A donor in a parabolic wire

The confinement has ω_x = 0.75 and ω_y = 0.75. In effective atomic units and without spin, H = ½p² + (9/32)x² + (9/32)y² − 1/r. Enclose E, the lowest level with L_z = m = 0 and odd parity under z → −z, in the 3D continuum.

Bounds, including intermediate ones, are rounded outwards (lower ones down, upper ones up), and each ε up to which W ≥ 0 is proved is rounded down. Gaps and percentages come from the printed numbers.

Expanded, H = H₀ − 1/r with H₀ = ½p² + (9/32)ρ², where ρ² = x² + y². Its transverse frequency is 0.75. Its spectrum in the sector starts at E₀ = 0.75.

Dropping the harmonic terms leaves the Coulomb level n = 2, so E ≥ −1/8. Giving 0.24p² to the attraction puts its level n = 2 at −0.125/0.48. Then H₀ − 0.24p² starts at 0.75·√0.52 ≥ 0.5408. Together, E ≥ 0.2803. From above, the trial function r e^(−λr) with nℓ = 2p has ⟨H⟩ = 0.5λ² − 0.5λ + 0.84375/λ², and λ = 1.3 gives E ≤ 0.6943.

To prove E ≥ ε, show that H − ε has no negative eigenvalue. For a share t of the kinetic energy, write H − ε = [t(p² + λ²)/2 − 1/r] + W. The bracket is diagonal in the Sturmians, which are Coulomb functions with the common exponent λ and ⟨1/r⟩ = 1. Its entries are tλn − 1, with n = radial nodes + ℓ + 1, so only the first few are negative. If W ≥ 0, then W ≥ WP(PWP)⁻¹PW for any projector P (Aronszajn), and with P on a few Sturmians that leaves a finite matrix. For one function φ, with w = ⟨s, Wφ⟩ on each Sturmian s, the determinant changes sign, so that one negative eigenvalue is lifted, if ⟨φ, Wφ⟩ + Σw²/(tλn − 1) < 0. Sturmians left out of a table have w = 0.

Take t = 0.26, λ = 1.5 and ε = 0.35. Then H₀ − 0.13p² starts at 0.75·√0.74 ≥ 0.64517. That is at least ε + tλ²/2 = 0.6425, so W ≥ 0. For the single Sturmian φ with nℓ = 2p,
  Wφ = [2.22/r − 1.475 + (9/32)ρ²]φ.
The table has each operator's element between s and φ at λ = 1. By scaling, w is their sum with the weights −1.475/1.5 ≈ −0.98333 and 0.28125/1.5³ ≈ 0.083333, plus 2.22 for s = φ.
s (nℓ) | overlap | ρ² | w | tλn − 1 | w²/(tλn − 1)
2p | 2 | 6 | 0.7533 | −0.22 | −2.579
3p | −1 | −9 | 0.2333 | 0.17 | 0.3202
4p | 0 | 9√10/5 | 0.4743 | 0.56 | 0.4017
4f | 0 | −12√10/5 | −0.6325 | 0.56 | 0.7144
5p | 0 | −3√5/5 | −0.1118 | 0.95 | 0.01316
5f | 0 | 6√5/5 | 0.2236 | 0.95 | 0.05263
The last column and ⟨φ, Wφ⟩ = 0.7533 add up to −0.32 < 0. That lifts the bracket's only negative entry, so E ≥ 0.35.

Now P takes all Sturmians with n ≤ N. The upper bound is Rayleigh–Ritz's in the same shells, with its own λ, and both are checked in interval arithmetic.
N | functions | λ | t | lower | upper | gap/binding | seconds, given λ
2 | 1 | 1.5 | 0.26 | 0.35 | 0.70 | 1.2 | 0.008
3 | 2 | 2 | 0.162 | 0.35 | 0.65 | 1.1 | 0.01
4 | 4 | 1.6 | 0.2 | 0.414 | 0.521 | 0.38 | 0.009
6 | 9 | 1.6 | 0.185 | 0.439 | 0.484 | 0.16 | 0.01
8 | 16 | 2 | 0.12 | 0.458 | 0.4738 | 0.056 | 0.009
11 | 30 | 2 | 0.119 | 0.4649 | 0.4697 | 0.017 | 0.01
15 | 56 | 2 | 0.118 | 0.46767 | 0.46828 | 0.0022 | 0.02
21 | 110 | 2.5 | 0.08 | 0.468066 | 0.4681073 | 1.5e-4 | 0.02
29 | 210 | 2.5 | 0.08 | 0.46809889 | 0.46809989 | 3.5e-6 | 0.06
41 | 420 | 3 | 0.057 | 0.4680997459 | 0.4680997524 | 2.3e-8 | 0.2
The binding energy obeys 0.2819002476 ≤ E₀ − E ≤ 0.2819002541, and relative gaps use its lower end. The earlier lower bounds fall short of the best upper one by 210% (free atom), 67% (shared kinetic energy) and 42% (one-function projection).

Keeping only the lowest angular momenta, at N = 21 and the same λ, with t searched afresh:
max ℓ | its weight in ψ at N = 41 (uncertified) | lower | upper
1 | 0.7836 | 0.34 | 0.63
3 | 0.1690 | 0.417 | 0.511
5 | 0.0363 | 0.446 | 0.482
7 | 0.0083 | 0.4597 | 0.4725
9 | 0.0020 | 0.4649 | 0.4696

At N = 21 and λ = 2.5, a small t leaves more Sturmians with tλn < 1, and a large t makes W ≥ 0 fail sooner:
t | 1/(tλ) | W ≥ 0 is proved up to ε = | lower
0.008 | 50.0 | 0.7219 | none found
0.02 | 20.0 | 0.6799 | 0.24
0.04 | 10.0 | 0.6098 | 0.46790
0.08 | 5.00 | 0.4693 | 0.468066
0.16 | 2.50 | 0.1873 | 0.187

The best Ritz function's moments (uncertified), with the first trial's in brackets, are ⟨1/r⟩ ≈ 0.454 (0.650), ⟨ρ²⟩ ≈ 1.24 (1.78) and ⟨z²⟩ ≈ 7.68 (2.66).

Other levels, bounded the same way:
sector | level | lower | upper | level − E ≥ | ≤
m = 0, even in z | 1 | −0.18536 | −0.18535 | −0.65346 | −0.65344
m = 1, even in z | 1 | 0.96465 | 0.96466 | 0.49655 | 0.49657
m = 1, odd in z | 1 | 1.27113 | 1.27114 | 0.80303 | 0.80305

The sector's lowest level of H + gρ² is concave in g, and its slope is the mean ⟨ρ²⟩. So the chords between lower bounds at ±g and E ≤ 0.4680997524 enclose that mean.
g | lower at g | lower at −g | mean ≥ | ≤
0.08 | 0.5612371753 | 0.3616401154 | 1.16 | 1.34
0.008 | 0.4779244401 | 0.4581449313 | 1.228 | 1.245
0.0008 | 0.4690879838 | 0.4671102071 | 1.2352 | 1.2370